A Coulomb centre in an anisotropic trap

A particle in three dimensions has H = p₁² + (1/4)p₂² + (9/4)p₃² − 1/r + y² + 4z², with ħ = 1 and momenta p₁, p₂, p₃ along x, y, z. Enclose its lowest energy E₀.

Bounds are rounded outwards (lower ones down, upper ones up). Gaps and percentages come from the rounded numbers as printed.

Split the coefficient of pᵢ² as sᵢ² + tᵢ². Expanding Σ‖(sᵢ∂ᵢ + κxᵢ/r)ψ‖² ≥ 0 gives Σsᵢ²pᵢ² ≥ (κ/r)Σsᵢ(1 − xᵢ²/r²) − κ², and the last sum is at least that of the two smallest sᵢ, so κ can be set to cancel the Coulomb term. The rest of each kinetic term goes to the trap, as t²p² + w²x² ≥ tw.

All of the kinetic energy: s = (1, 1/2, 3/2) needs κ = 1/(1/2 + 1) = 2/3, so E₀ ≥ −4/9 > −0.45.

One share for all axes: s = (3/5, 3/10, 9/10) leaves t = (4/5, 2/5, 6/5), and needs κ = 1/(3/10 + 3/5) = 10/9, so E₀ ≥ −100/81 + 2/5 + 12/5 = 634/405 > 1.56.

A share for each axis: s = (1, 2/5, 9/10) leaves t = (0, 3/10, 6/5), and needs κ = 1/(2/5 + 9/10) = 10/13, so E₀ ≥ −100/169 + 3/10 + 12/5 = 3563/1690 > 2.10.

A radial state sees the averages over the axes, (7/6)(−∇² + V) with V = 10r²/7 − 6/(7r); call the bracket's lowest level ε. The state ψ = e^(−a²r²/2) has ⟨rⁿ⁺²⟩/⟨rⁿ⟩ = (n + 3)/(2a²) and ⟨r⟩ = 2/(√π·a), and kinetic energy 3a²/2. So ⟨−∇² + V⟩ = 3a²/2 + 15/(7a²) − 12a/(7√π), which has a minimum near a = 1.18, and a = 6/5 gives ε ≤ 54/25 + 125/84 − 72/(35√π) < 2.49. Hence, from the unrounded value, E₀ ≤ (7/6)ε ≤ 7661/1800 − 12/(5√π) < 2.91.

So 2.10 ≤ E₀ ≤ 2.91, a gap of 36% of the kinetic energy (2.23). Numerically (uncertified) E₀ ≈ 2.531. On the same scale the lower bounds −0.45, 1.56 and 2.10 miss it by 134%, 44% and 19%, and the upper by 17%.